Completing the square for a three-term power-law potential in three dimensions

(a) A particle in three dimensions has H = −∇² + V with V = 2r² + r/4 − 4/r (ħ²/2m = 1). E₀ is its lowest energy with angular momentum ℓ = 1. Bound E₀ from below by factorizing H, and from above by a trial state.
(b) As in (a), with V = 2r² + r/2 − 4/r.
(c) As in (a), with V = 2r² + r − 4/r.

Bounds are rounded outwards (lower ones down, upper ones up). Gaps, and the percentages by which bounds miss, come from the rounded numbers as printed.

(a) Writing ψ = rYf(r), with Y a spherical harmonic, makes f a radial function in 5 dimensions, with ∇²f = f″ + 4f′/r and weight r⁴.

For real W(r), integrating ‖f′ + Wf‖² by parts gives H = A†A + U, with A = d/dr + W and U = V + div W − W², where div W = W′ + 4W/r (it is enough to treat f that vanish near r = 0). As A†A ≥ 0, E₀ ≥ inf U, and a number lies under U if the difference can be written with no negative term.

With W = a, U = 2r² + r/4 − a² + (4a − 4)/r, and inf U is largest near a = 2.03. For W = 2,
  div W = 8/r and W² = 4
  U = 2r² + r/4 − 4 + 4/r
  r(U − 11/5) = 2r³ + r²/4 − 31r/5 + 4 = (r − 1)²(2r + 19/5) + (9/20)(r − 2/3)² ≥ 0
so E₀ ≥ 11/5 = 2.2.

With W = br + a, U = (2 − b²)r² + (1/4 − 2ab)r + 5b − a² + (4a − 4)/r, and inf U is largest near a = 1.00 and b = 1.08. For W = 11r/10 + 1,
  div W = 11/2 + 4/r and W² = 121r²/100 + 11r/5 + 1
  U = 79r²/100 − 39r/20 + 9/2
  U − 105/32 = 79r²/100 − 39r/20 + 39/32 = (39/50)(r − 5/4)² + r²/100 ≥ 0
so E₀ ≥ 105/32 > 3.281.

With W = kr + b + a/r, U = (2 − k²)r² + (1/4 − 2bk)r − 2ak − b² + 5k + (−2ab + 4b − 4)/r + (3a − a²)/r², and inf U is largest near a = 0.0720, b = 0.747 and k = 1.25. For W = 5r/4 + 3/4 + 11/(160r),
  div W = 25/4 + 3/r + 33/(160r²) and W² = 25r²/16 + 15r/8 + 47/64 + 33/(320r) + 121/(25600r²)
  U = 7r²/16 − 13r/8 + 353/64 − 353/(320r) + 5159/(25600r²)
  r²(U − 853/250) = 7r⁴/16 − 13r³/8 + 16829r²/8000 − 353r/320 + 5159/25600 = (r − 1/2)²[(7/16)(r − 19/14)² + 27/123200] + (1/1375)(r − 5/32)² ≥ 0
so E₀ ≥ 853/250 = 3.412.

Upper bound. The mean energy of any trial state is at least E₀. The state f = e^(−a²r²/2) has ⟨rⁿ⁺²⟩/⟨rⁿ⟩ = (n + 5)/(2a²) and ⟨r⟩ = 8/(3√π·a), and kinetic energy 5a²/2. So ⟨H⟩ = 5a²/2 + 5/a² + 2/(3√π·a) − 16a/(3√π), which has a minimum near a = 1.39, and a = 4/3 gives E₀ ≤ 40/9 + 45/16 + 1/(2√π) − 64/(9√π) < 3.528.

So 3.412 ≤ E₀ ≤ 3.528, a gap of 2.4% of the kinetic energy (4.90). Numerically (uncertified) E₀ ≈ 3.4341. On the same scale the lower bounds 2.200, 3.281 and 3.412 miss it by 25%, 3.1% and 0.45%, and the upper by 1.9%. In the numerical state, and for the last W, ⟨A†A⟩ makes up 1% of E₀ − 853/250 and ⟨U − 853/250⟩ the other 99%.

(b) With W = a, U = 2r² + r/2 − a² + (4a − 4)/r, and inf U is largest near a = 2.05. For W = 2,
  div W = 8/r and W² = 4
  U = 2r² + r/2 − 4 + 4/r
  r(U − 37/15) = 2r³ + r²/2 − 97r/15 + 4 = 2r(r − 7/8)² + 4(r − 1)² + r/480 ≥ 0
so E₀ ≥ 37/15 > 2.466.

With W = br + a, U = (2 − b²)r² + (1/2 − 2ab)r + 5b − a² + (4a − 4)/r, and inf U is largest near a = 1.00 and b = 1.11. For W = 9r/8 + 1,
  div W = 45/8 + 4/r and W² = 81r²/64 + 9r/4 + 1
  U = 47r²/64 − 7r/4 + 37/8
  U − 1347/376 = 47r²/64 − 7r/4 + 49/47 = (47/64)(r − 56/47)² ≥ 0
so E₀ ≥ 1347/376 > 3.582.

Upper bound. The state f = e^(−a²r²/2) has ⟨rⁿ⁺²⟩/⟨rⁿ⟩ = (n + 5)/(2a²) and ⟨r⟩ = 8/(3√π·a), and kinetic energy 5a²/2. So ⟨H⟩ = 5a²/2 + 5/a² + 4/(3√π·a) − 16a/(3√π), which has a minimum near a = 1.40, and a = 4/3 gives E₀ ≤ 40/9 + 45/16 + 1/√π − 64/(9√π) < 3.810.

So 3.582 ≤ E₀ ≤ 3.810, a gap of 4.6% of the kinetic energy (5.00). Numerically (uncertified) E₀ ≈ 3.7012. On the same scale the lower bounds 2.466 and 3.582 miss it by 25% and 2.4%, and the upper by 2.2%. In the numerical state, and for the last W, ⟨A†A⟩ makes up 1% of E₀ − 1347/376 and ⟨U − 1347/376⟩ the other 99%.

(c) With W = a, U = 2r² + r − a² + (4a − 4)/r, and inf U is largest near a = 2.10. For W = 2,
  div W = 8/r and W² = 4
  U = 2r² + r − 4 + 4/r
  r(U − 23/8) = 2r³ + r² − 55r/8 + 4 = 2r(r − 3/4)² + 4(r − 1)² ≥ 0
so E₀ ≥ 23/8 = 2.875.

With W = br + a, U = (2 − b²)r² + (1 − 2ab)r + 5b − a² + (4a − 4)/r, and inf U is largest near a = 1.00 and b = 1.18. For W = 7r/6 + 1,
  div W = 35/6 + 4/r and W² = 49r²/36 + 7r/3 + 1
  U = 23r²/36 − 4r/3 + 29/6
  U − 331/80 = 23r²/36 − 4r/3 + 167/240 = (23/36)(r − 24/23)² + 1/5520 ≥ 0
so E₀ ≥ 331/80 > 4.137.

Upper bound. The state f = e^(−a²r²/2) has ⟨rⁿ⁺²⟩/⟨rⁿ⟩ = (n + 5)/(2a²) and ⟨r⟩ = 8/(3√π·a), and kinetic energy 5a²/2. So ⟨H⟩ = 5a²/2 + 5/a² + 8/(3√π·a) − 16a/(3√π), which has a minimum near a = 1.43, and a = 3/2 gives E₀ ≤ 45/8 + 20/9 + 16/(9√π) − 8/√π < 4.337.

So 4.137 ≤ E₀ ≤ 4.337, a gap of 3.8% of the kinetic energy (5.20). Numerically (uncertified) E₀ ≈ 4.2274. On the same scale the lower bounds 2.875 and 4.137 miss it by 26% and 1.7%, and the upper by 2.1%. In the numerical state, and for the last W, ⟨A†A⟩ makes up 2% of E₀ − 331/80 and ⟨U − 331/80⟩ the other 98%.